Josephson array at offset charge 1/2 on the anisotropic triangular lattice: moment bootstrap

On the infinite anisotropic triangular lattice (parallel chains, joined by zigzag bonds), each site has a phase θ and an integer charge n = −i∂/∂θ. A site has 2 chain bonds and 4 zigzag bonds. With ν = n − 1/2 and θ_ij = θ_i − θ_j,
H = ½ Σ ν_i² − 0.05 Σ_chain cos θ_ij − 0.1 Σ_zigzag cos θ_ij.
Bound the ground-state energy per site, e.

Bounds and proved ranges are rounded outwards (lower ends down, upper ends up). Gaps come from the rounded bounds.

A first lower bound is an uncertainty relation. Let C + iS = 0.05 Σ_chain exp i(θ − θ_j) + 0.1 Σ_zigzag exp i(θ − θ_j) around a site, so that C² + S² ≤ 1/4. For A = ν − i(3/4)S, A†A ≥ 0 reads ν² ≥ ¾C − (9/16)S². A site's energy is at least ½ν² − ½C ≥ (9/32)C² − (1/8)C − 9/128, so e ≥ −97/1152. Using instead ν² ≥ 1/4 and C ≤ 1/2 gives −1/8.

Trial states give the upper bounds 0.0457 from a mean-field product with ⟨n⟩ = 0.50 and |⟨exp iθ⟩| = 0.62; 0.0433 from a product of clusters of 4 sites.

The bootstrap works with the moments of a large periodic lattice's ground state, which stays a ground state when averaged over the space group, complex conjugation, the global phase and (θ, ν) → (−θ, −ν). Let 1 be a neighbour of site 0 across a chain bond and 2 be a neighbour across a zigzag bond, with a prime for another such neighbour, and average over the choices. Products are Weyl-ordered. Then
e = ½⟨ν²⟩ − 0.05⟨cos(θ₀ − θ₁)⟩ − 0.2⟨cos(θ₀ − θ₂)⟩.
Minimizing this under constraints that the ground state obeys gives a lower bound. For any operators O, the matrix ⟨O†O′⟩ is positive (positivity), and ⟨[H, O]⟩ = 0 (stationarity). As no O can lower the energy, the matrix G(O, O′) = ½⟨O†[H, O′] + O′†[H, O]⟩ is positive too (stability). For example,
⟨[H, ν₀ exp i(θ₀ − θ₁)]⟩ = −0.025 − 0.025⟨cos(θ₁ − θ₁′)⟩ − 0.2⟨cos(θ₁ − θ₂)⟩ − ⟨ν₀ν₁ cos(θ₀ − θ₁)⟩ + ⟨ν₀² cos(θ₀ − θ₁)⟩ + 0.025⟨cos(2θ₀ − 2θ₁)⟩ + 0.025⟨cos(2θ₀ − θ₁ − θ₁′)⟩ + 0.2⟨cos(2θ₀ − θ₁ − θ₂)⟩ = 0
⟨[H, ν₀ exp i(θ₀ − θ₂)]⟩ = −0.05 − 0.05⟨cos(θ₁ − θ₂)⟩ − 0.15⟨cos(θ₂ − θ₂′)⟩ − ⟨ν₀ν₂ cos(θ₀ − θ₂)⟩ + ⟨ν₀² cos(θ₀ − θ₂)⟩ + 0.05⟨cos(2θ₀ − 2θ₂)⟩ + 0.05⟨cos(2θ₀ − θ₁ − θ₂)⟩ + 0.15⟨cos(2θ₀ − θ₂ − θ₂′)⟩ = 0
G(ν, ν) = 0.05⟨cos(θ₀ − θ₁)⟩ + 0.2⟨cos(θ₀ − θ₂)⟩
G(exp(iθ), exp(iθ)) = 1/2
G(ν exp(iθ), ν exp(iθ)) = 1/8 + (3/2)⟨ν²⟩ + 0.05⟨cos(θ₀ − θ₁)⟩ + 0.2⟨cos(θ₀ − θ₂)⟩
G(exp(iθ), ν exp(iθ)) = 1/4 + ⟨ν²⟩

The first rung is positivity for the operators 1, ν₀, and ν_j and exp ±iθ_0j for the 6 neighbours j of site 0. Later rungs add stationarity and stability, which grow with the moments in use, and these groups of operators (not counting any that the first rung has):
phases (19 operators): exp iθ within two steps
two-step (54 operators): exp iθ_ik for two-step paths ijk that contain site 0
doubles (12 operators): exp 2iθ_ij on bonds at site 0
kicks (38 operators): exp iθ_i times 1, ν_i, ν_j or exp iθ_ij on the same bonds
currents (24 operators): ν_i exp ±iθ_ij there
integers: ⟨O†N(N − 1)O′⟩ is positive for phase factors O, as N = n₀ or n₀ + n_j is a whole number
Each dual certificate is checked in interval arithmetic. Its residual is controlled by a priori bounds from ⟨ν²⟩ ≤ 0.76, which holds because e is at most the energy of n = 0.

Each row keeps the earlier constraints. Where there was a choice, the first column shows the gap that each candidate would leave, and the best was taken. Gaps to 0.0433 are relative to the best trial state's gain over the state n = 0, which is 1/8 − 0.0433 = 0.0817.
gap if added | added | moments | largest matrix | e ≥ | gap | seconds (other candidates excluded)
– | first rung | 21 | 20 | −0.0528 | 118% | 0.02
phases 118%, two-step 103%, doubles 101%, kicks 84%, currents 84%, integers 81%, stationarity 118%, stability 118% | integers | 153 | 20 | −0.0227 | 81% | 0.04
phases 81%, two-step 70%, doubles 63%, kicks 35%, currents 35%, stationarity 80%, stability 81% | currents | 168 | 44 | 0.0150 | 35% | 0.07
phases 27%, two-step 20%, doubles 30%, kicks 27%, stationarity 34%, stability 33% | two-step | 960 | 98 | 0.0266 | 20% | 1
phases 20%, doubles 20%, kicks 20%, stationarity 20%, stability 20% | doubles | 1035 | 110 | 0.0267 | 20% | 2
phases 20%, kicks 20%, stationarity 20%, stability 20% | stability | 1464 | 110 | 0.0269 | 20% | 4
phases 20%, kicks 20%, stationarity 20% | stationarity | 1464 | 110 | 0.0273 | 20% | 5
phases 20%, kicks 20% | phases | 1464 | 110 | 0.0273 | 20% | 6
– | kicks | 1579 | 110 | 0.0273 | 20% | 6
The last rung has 99 stationarity equations. Its gap is 75% without integers, 25% without currents, 21% without two-step and still 20% without any one of stability, stationarity, doubles, kicks or phases.

Some optimal moments of the first and last rungs follow. They are uncertified, and quantities at an optimum use their unrounded values. Extremizing a moment on the last rung, with the energy held below the best trial state's, proves a range for it. A dash marks a first-rung moment that isn't in e, or a range that wasn't calculated.
moment | first rung | last rung | proved range
⟨ν²⟩ | 0.088 | 0.279 | 0.258 to 0.332
⟨cos(θ₀ − θ₁)⟩ | 0.37 | 0.43 | 0.20 to 0.50
⟨cos(θ₀ − θ₂)⟩ | 0.39 | 0.45 | 0.33 to 0.50
⟨ν₀ν₁⟩ | – | −0.028 | –
⟨cos(2θ₀ − 2θ₁)⟩ | – | 0.018 | –
At the last optimum, G(exp(iθ), ν exp(iθ))² ≤ G(exp(iθ), exp(iθ)) G(ν exp(iθ), ν exp(iθ)) reads 0.529² ≤ 0.500 × 0.656. In all, 0.0273 ≤ e ≤ 0.0433.

With integers, currents, two-step, doubles and stability added, at other Josephson couplings:
factor | e ≥ | trial state's e | ⟨ν²⟩
1/4 | 0.1037 | 0.1079 | 0.249 to 0.267
1/2 | 0.0803 | 0.0885 | 0.249 to 0.291
2 | −0.100 | −0.069 | 0.26 to 0.48
4 | −0.404 | −0.347 | 0.31 to 0.70